Onsager's bound for 12 ions in an anisotropic harmonic trap

12 classical point ions move in three dimensions, each of charge q = 1. A pair at distance r has the energy qq′/r, and the trap gives each particle (x² + 2y² + 9z²)/2. Enclose the lowest energy E₀.

Bounds are rounded outwards (lower ones down, upper ones up), and the balanced spring constants down. Gaps come from the printed bounds.

Onsager's idea is to smear each charge over a ball of radius a. By Newton's theorem that can only lower the repulsions, and it adds the self-energy 3q²/(5a). The result is a charged fluid, whose energy is convex in its density, so it can't lie below the fluid's equilibrium.

The fluid. A uniform ellipsoid with charge Q = 12 cancels the trap if its semi-axes have the product 3Q/12 = 3 and its depolarizing factors are 1/12, 1/6 and 3/4. The semi-axes X, Y, Z = 3.1971, 1.9493, 0.4814 balance spring constants of 0.9998, 1.9998, 8.9997, just below the true ones, which keeps the bound valid. Its energy is 0.9Q² R_F(X², Y², Z²) = 129.6 × 0.552902 ≈ 71.656, with Carlson's elliptic integral.

Smearing also raises a particle's trap energy by (6/5)qa². The two costs are least at a³ = (1/4)q, when the ball has the fluid's density, and then total 0.9q²/a. So a = 0.63, and with the unrounded a each particle costs 1.42866. Subtracting 17.144 gives E₀ ≥ 54.512.

The best of 300 numerical descents gives 54.512 ≤ E₀ ≤ 55.315. Smearing adds 0.9524 to each of its second moments Σqx², which the table compares with the fluid's.
axis | fluid's edge | farthest particle | fluid's moment | crystal's | smeared crystal's
x | 3.20 | 2.30 | 24.53 | 22.27 | 23.22
y | 1.95 | 1.10 | 9.119 | 7.305 | 8.257
z | 0.48 | 0.00 | 0.5562 | 0 | 0.9524

Overlapping balls account for 1.1% of the gap (uncertified, from unrounded values): 17 pairs within 1.26, the closest at 1.02. The rest is the smeared crystal's energy above the fluid's. Relative to the correlation energy, 16.34, by which the crystal undercuts the 71.656 of the fluid, the gap is 4.9%. Other shapes, each at its best size, do no better:
smearing | lower bound | gap
hollow spheres | 53.65 | 10%
Gaussian clouds | 53.93 | 8.5%

By the virial theorem the trap holds a third of E₀, so in any ground state its energy is between 18.170 and 18.439.